Is there a gap in a chain of 3 species with biased exchange?

Each site of an infinite chain has the states |0⟩, |1⟩, |2⟩, and H = Σhᵢ, where hᵢ acts on 2 consecutive sites as P₁ + P₂ + 2P₃, with orthogonal projectors on
P₁: |01⟩ − 4|10⟩
P₂: |02⟩ − 2|20⟩
P₃: |12⟩ − 2|21⟩
Bound Δ, the infimum of the positive spectrum over all finite defects and domain walls between zero-energy states.

All bounds are rounded outwards (lower ones down, upper ones up). The percentage after “at least” comes from the printed bounds, and is rounded down.

The moves conserve the counts N(1) and N(2). Up to period 3, the repeating patterns on which no term acts are 0, 1 and 2.

Upper bounds. H maps a finite defect in such patterns only to other shapes and positions of it, and any positive level among these is at least Δ (z is the Bloch phase per step, tried at ±1). A search of hundreds of defects for low levels gave these examples:
- …000 1 000… only hops, in steps of 1. On it 17H = 17 − 4z − 4z⁻¹. At z = 1 this is 9/17.
- …111 2 111… only hops, in steps of 1. On it 5H = 10 − 4z − 4z⁻¹. At z = 1 this is 2/5.
- …000 2 000… only hops, in steps of 1. On it 5H = 5 − 2z − 2z⁻¹. At z = 1 this is 1/5.

On 3 sites, h₁+h₂ splits the strings on which it acts into connected classes:
001 010 100 (and 1 more with this spectrum): [[1,−4,0], [−4,17,−4], [0,−4,16]]/17, eigenvalues 0, 13/17, 21/17
002 020 200 (and 1 more with this spectrum): [[1,−2,0], [−2,5,−2], [0,−2,4]]/5, eigenvalues 0, 3/5, 7/5
012 021 102 120 201 210: [[39,−68,−20,0,0,0], [−68,153,0,0,−34,0], [−20,0,97,−34,0,0], [0,0,−34,102,0,−68], [0,−34,0,0,73,−20], [0,0,0,−68,−20,216]]/85, eigenvalues 0, 0.604, 0.766, 1.41, 2.27, …
112 121 211 (and 1 more with this spectrum): [[2,−4,0], [−4,10,−4], [0,−4,8]]/5, eigenvalues 0, 6/5, 14/5

Lower bounds. Let εₘ be the least nonzero level of m consecutive terms with open ends. Terms more than 1 apart commute, so their products are ≥ 0, and ‖h‖ ≤ 2. Squaring the block and adding its translates, as Knabe did, then gives Δ ≥ (mεₘ − 2)/(m − 1), which no length below makes positive. Gosset and Mozgunov's weights j(m + 1 − j) on the terms give (28/27)(ε₆ − 3/14) at m = 6. A semidefinite program also finds a γ for which H² − γH splits into positive m-term pieces and positive distant products, so Δ ≥ γ.
m | largest matrix | εₘ ≥ | in the class of | Gosset–Mozgunov | unknowns in the program | γ | seconds
2 | 6 | 3/5 | 002 | none | 3 | 0.199999 | 0.03
3 | 12 | 0.4343 | 0002 | none | – | not run | 0.01
4 | 30 | 0.3527 | 00002 | none | – | not run | 0.03
5 | 90 | 0.3071 | 000002 | 0.0233 | – | not run | 0.06
6 | 210 | 0.2792 | 0000002 | 0.0673 | – | not run | 0.2

A short certificate, checked exactly, is M = {h₁,h₂} + ΣᵢΣ_P aᵢ(P) g(P) Pᵢ ≥ 0, where h = Σg(P) P:
projector | g | a₁, a₂ | g − Σa
P₁ | 1 | 1/2, 3/10 | 1/5
P₂ | 1 | 2/5, 2/5 | 1/5
P₃ | 2 | 1/2, 13/10 | 1/5
The anticommutators have total weight 1 at distance 1, as in H², and farther terms commute and have products ≥ 0. So the translates of M add up to at most H² − (1/5)H, and Δ ≥ 1/5. On each class of connected states on which a term acts, M is
001 010 100 (and 1 more with this spectrum): [[51,−244,160], [−244,1221,−980], [160,−980,1360]]/2890, eigenvalues 0, 0.112, 0.799
002 020 200 (and 1 more with this spectrum): [[2,−6,4], [−6,18,−12], [4,−12,8]]/25, eigenvalues 0 (×2), 28/25
012 021 102 120 201 210: [[507,−1060,−220,80,272,0], [−1060,2380,160,0,−700,80], [−220,160,788,−592,0,272], [80,0,−592,986,160,−1524], [272,−700,0,160,367,−540], [0,80,272,−1524,−540,3480]]/850, eigenvalues 0, 0.0141, 0.0854, 1.18, 3.57, …
112 121 211 (and 1 more with this spectrum): [[13,−34,16], [−34,89,−42], [16,−42,20]]/25, characteristic polynomial x(625x² − 3050x + 21), eigenvalues 0, (61 − 10√37)/25, (61 + 10√37)/25

The certificate meets the last defect's level, so Δ = 1/5 exactly. The level ε₆ exceeds Δ by at least 39%.